Bounds on CH₂⁶⁺ (line with spacings R and 2R, R = 1 bohr) carried over from other molecules

Two electrons move in the continuum around fixed nuclei: C, H(1) and H(2) lie on a line in that order, with spacings R and 2R, where R = 1. In atomic units Ĥ = h₁ + h₂ + 1/r₁₂, with h = −∇²/2 − 6/r_C − 1/r_H(1) − 1/r_H(2). Energies omit the nuclear repulsion, 6/1 + 1/2 + 6/3 = 8.5. The point group is C∞v, of whose rotations about the z axis only multiples of 45° are used to sort the states. How well do certified results for other charges and sizes bound the energy E of its lowest singlet and triplet, with no new integral?

Bounds are rounded outwards (lower ones down, upper ones up), with L/κ and its weighted sum rounded down. Percentages come from the printed numbers.

Let another molecule have the certified lower bound L, and fit on some of these centres when enlarged κ times. Scaling gives κT − ΣZ/r + 1/r₁₂ ≥ L/κ with its charges Z, where T is the kinetic energy. From a library of solved molecules of comparable charge and size, a linear program picks some, with weights w that use no more repulsion than Ĥ has (Σw ≤ 1), and leave a share t = 1 − Σwκ ≥ 0 of T. If charges totalling z are still missing, they and tT are bounded like a hydrogenic atom, which costs z²/t for singlets and 5z²/(8t) for triplets. Then E is at least Σ wL/κ less that cost. Each row names a molecule, its charges and the centres that it is put on, and κ is the first two centres' distance here over that in the molecule (rounded up if irrational).

singlets of diatomics | L | κ | Z at C | Z at H(1) | Z at H(2) | L/κ | w
BeHe⁴⁺ (4, 2) on C, H(1) | −15.664 | 1/2 = 0.5 | 4 | 2 | 0 | −31.328 | 0.24
BLi⁶⁺ (5, 3) on C, H(2) | −24.434 | 3/2.5 = 1.2 | 5 | 0 | 3 | −20.362 | 0.18
NH⁶⁺ (7, 1) on C, H(2) | −45.582 | 3/2.5 = 1.2 | 7 | 0 | 1 | −37.985 | 0.46
NLi⁸⁺ (7, 3) on C, H(1) | −49.591 | 1/1.25 = 0.8 | 7 | 3 | 0 | −61.989 | 0.04
OB¹¹⁺ (8, 5) on C, H(1) | −69.196 | 1/1 = 1 | 8 | 5 | 0 | −69.196 | 0.08
weighted sum |  | 1 | 6 | 1 | 1 | −36.6723 | 1

No charge is missing, so E ≥ −36.6723.

singlets of up to three centres | L | κ | Z at C | Z at H(1) | Z at H(2) | L/κ | w
BHeH⁶⁺ (5, 1, 2) on C, H(1), H(2) | −25.381 | 1/1 = 1 | 5 | 1 | 2 | −25.381 | 1/3
CH⁵⁺ (6, 1) on C, H(1) | −34.009 | 1/1.25 = 0.8 | 6 | 1 | 0 | −42.512 | 2/9
CBe⁸⁺ (6, 4) on C, H(1) | −38.844 | 1/1.25 = 0.8 | 6 | 4 | 0 | −48.555 | 1/9
NH⁶⁺ (7, 1) on C, H(2) | −45.582 | 3/2.5 = 1.2 | 7 | 0 | 1 | −37.985 | 1/3
weighted sum |  | 1 | 6 | 1 | 1 | −35.9642 | 1

No charge is missing, so E ≥ −35.9642. From above, the library's best singlet trial function for this shape, that of BH₂⁵⁺ (5, 1, 1) on C, H(1), H(2), with κ = 1, has T ≤ 21.997, 1/r₁₂ ≤ 2.811 and Σ1/r ≥ 9.364 at C, 2.026 at H(1) and 0.669 at H(2), so E ≤ 21.997 + (2.811 − 6·9.364 − 2.026 − 0.669) ≤ −34.071.

triplets of diatomics | L | κ | Z at C | Z at H(1) | Z at H(2) | L/κ | w
BeHe⁴⁺ (4, 2) on C, H(1) | −12.552 | 1/2 = 0.5 | 4 | 2 | 0 | −25.104 | 2/17
BHe⁵⁺ (5, 2) on C, H(1) | −19.284 | 1/1.25 = 0.8 | 5 | 2 | 0 | −24.105 | 2/17
BLi⁶⁺ (5, 3) on C, H(2) | −19.815 | 3/2.5 = 1.2 | 5 | 0 | 3 | −16.513 | 7/34
NH⁶⁺ (7, 1) on C, H(2) | −30.191 | 3/2.5 = 1.2 | 7 | 0 | 1 | −25.160 | 13/34
NLi⁸⁺ (7, 3) on C, H(1) | −36.547 | 1/1.25 = 0.8 | 7 | 3 | 0 | −45.684 | 3/17
weighted sum |  | 1 | 6 | 1 | 1 | −26.8710 | 1

No charge is missing, so E ≥ −26.8710.

triplets of up to three centres | L | κ | Z at C | Z at H(1) | Z at H(2) | L/κ | w
BHeH⁶⁺ (5, 1, 2) on C, H(1), H(2) | −18.690 | 1/1 = 1 | 5 | 1 | 2 | −18.690 | 0.5
NH⁶⁺ (7, 1) on C, H(1) | −31.767 | 1/1 = 1 | 7 | 1 | 0 | −31.767 | 0.5
weighted sum |  | 1 | 6 | 1 | 1 | −25.2285 | 1

No charge is missing, so E ≥ −25.2285. From above, the library's best triplet trial function for this shape, that of BH₂⁵⁺ (5, 1, 1) on C, H(1), H(2), with κ = 1, has T ≤ 15.333, 1/r₁₂ ≤ 0.989 and Σ1/r ≥ 6.135 at C, 2.718 at H(1) and 0.796 at H(2), so E ≤ 15.333 + (0.989 − 6·6.135 − 2.718 − 0.796) ≤ −24.002.

Solving this system directly shows the losses. In brackets is each bound's distance from the direct upper bound, relative to the ionization energy (the ion's ground energy, from a separate trial function, less this level's upper bound: −19.336 + 35.079 = 15.743 for ¹Σ⁺, −19.336 + 24.596 = 5.260 for ³Σ⁺):

spin | direct enclosure | direct, without electron repulsion | carried lower bounds | carried upper bound
singlet | [−35.0791292, −35.0791191] | −38.684 (23%) | −36.6723 (10%), −35.9642 (5.6%) | −34.071 (6.4%)
triplet | [−24.597561, −24.596828] | −25.806 (23%) | −26.8710 (43%), −25.2285 (12%) | −24.002 (11%)

The carried bounds alone put the triplet at least 8.8425 above the singlet.